Bounds on the magnetization curve of the spin-1 Heisenberg antiferromagnet on the kagome lattice with fully connected hexagons, J = (1, 1/3, 1/3)

Spins 1 sit on the infinite kagome lattice with fully connected hexagons. Its 2D cell has three sites (A1 to A3), and A2(0,−1) is A2 shifted by (0,−1) cells. Each cell's 15 bonds form three symmetry classes:
class 1, J₁ = 1: A1–A2, A1–A2(0,−1), A1–A3, A1–A3(1,−1), A2–A3, A2–A3(1,0) (making a connected net)
class 2, J₂ = 1/3: A1–A2(−1,0), A1–A2(1,−1), A1–A3(1,0), A1–A3(0,−1), A2–A3(0,1), A2–A3(1,−1) (second neighbours, making separate nets)
class 3, J₃ = 1/3: A1–A1(1,0), A2–A2(1,−1), A3–A3(0,1) (diameters of the hexagons, making chains)
H = Σ J Sᵢ·Sⱼ − h Σ Sᶻᵢ counts each bond once, with ħ = 1. Bound the ground-state energy per site e at every h ≥ 0, and the field h* at which all spins become polarized.

Decimal bounds and ranges are rounded outwards (lower ends down, upper ends up). Gaps come from the rounded bounds.

Let c₁, c₂, c₃ be the mean of ⟨S·S⟩ over each class, and m that of ⟨Sᶻ⟩. Then e = 2c₁ + (2/3)c₂ + (1/3)c₃ − hm. A piece with total spin T has Tᶻ ≤ T, so any rising line under its levels, plotted against T, is an operator inequality in Tᶻ. Averaged over the piece's symmetry copies, it holds for these means in any state. S₁, S₂, … are a piece's spins as listed, and a sum of spins shares its letter with its quantum number.

The bond A1–A2 has levels −2, −1, 1 at T = 0, 1, 2, so c₁ ≥ max[−2, 2m − 2, 4m − 3].
The bond A1–A2(−1,0) likewise gives c₂ ≥ max[−2, 2m − 2, 4m − 3].
The bond A1–A1(1,0) likewise gives c₃ ≥ max[−2, 2m − 2, 4m − 3].
(a) On the 6-site simplex {A1, A3, A1(−1,0), A2(−1,0), A2(0,−1), A3(0,−1)}, T = S₁+…+S₆ gives (the sum of all pairs' products among S₁, S₂, S₃, S₄, S₅, S₆) = (1/2)T(T+1) − 6. Its lowest level for each T is −6, −5, −3, 0, 4, 9, 15 at T = 0, 1, 2, 3, 4, 5, 6, and Tᶻ averages to 6m. So
  6c₁ + 6c₂ + 3c₃ ≥ max[−6, 6m − 6, 12m − 7, 18m − 9, 24m − 12, 30m − 16, 36m − 21].
(b) On the triangle {A1, A2, A3}, T = S₁+S₂+S₃ gives S₁·S₂ + S₁·S₃ + S₂·S₃ = (1/2)T(T+1) − 3. Its lowest level for each T is −3, −2, 0, 3 at T = 0, 1, 2, 3, and Tᶻ averages to 3m. So
  3c₁ ≥ max[−3, 3m − 3, 6m − 4, 9m − 6].

Minimizing e under these, with c₁ ≤ 1, c₂ ≤ 1, c₃ ≤ 1 and |m| ≤ 1, gives a broken line:
h | optimal c₁, c₂, c₃ | optimal m | e ≥
0 to 2 | −1, 1, −2 | 0 | −2
2 to 8/3 | −5/6, 5/6, −5/3 | 1/6 | −5/3 − (1/6)h
8/3 to 14/3 | −2/3, 5/6, −4/3 | 1/3 | −11/9 − (1/3)h
14/3 to 16/3 | −1/3, 5/6, −1 | 1/2 | −4/9 − (1/2)h
16/3 to 22/3 | 0, 5/6, −1/3 | 2/3 | 4/9 − (2/3)h
22/3 to 8 | 1/2, 5/6, 1/3 | 5/6 | 5/3 − (5/6)h
above 8 | 1, 1, 1 | 1 | 3 − h
As e is concave in h, and its slope is at least −1, only the corners need proof, each by a positive combination of the inequalities. For example:
  h = 0: e = (1/3)(2c₁ + 2c₂ + c₃) + (4/3)c₁ ≥ −2/3 − 4/3 = −2
  h = 14/3: e = (1/3)(2c₁ + 2c₂ + c₃ − 6m) + (4/3)(c₁ − 2m) ≥ −1 − 16/9 = −25/9
  h = 8: e = (1/3)(2c₁ + 2c₂ + c₃ − 12m) + (4/3)(c₁ − 3m) ≥ −7/3 − 8/3 = −5

Trial states give upper bounds. In the cone state the spins have azimuth 0° at A1, 120° at A2, 240° at A3 in every cell, and one polar angle θ. So e ≤ −sin²θ + 3 cos²θ − h cos θ, which is least at cos θ = (1/8)h, up to 1.
State 1 has all spins up: c₁ = 1, c₂ = 1, c₃ = 1 and m = 1, so e ≤ 3 − h.

The pieces are added one at a time below. Gaps are relative to 1.000, the size of the trial energy at h = 0. The last column is what the inequalities allow once e is at most the trial energy, before that is rounded.
h | e ≥ from bonds | with (a) | with (b) | e ≤ | gap | m over its saturated value
0 | −6.000 | −3.334 | −2.000 | −1.000 (cone) | 100% | ≤ 0.39
2 | −6.000 | −3.334 | −2.000 | −1.250 (cone) | 75% | ≤ 0.56
4 | −6.000 | −3.445 | −2.556 | −2.000 (cone) | 56% | ≤ 0.74
6 | −6.000 | −4.334 | −3.556 | −3.250 (cone) | 31% | 0.35 to 0.88

Above h = 8 the lower bound equals the polarized state's energy, so h* ≤ 8. The cone is lower than that state up to h = 8. So h* = 8 exactly.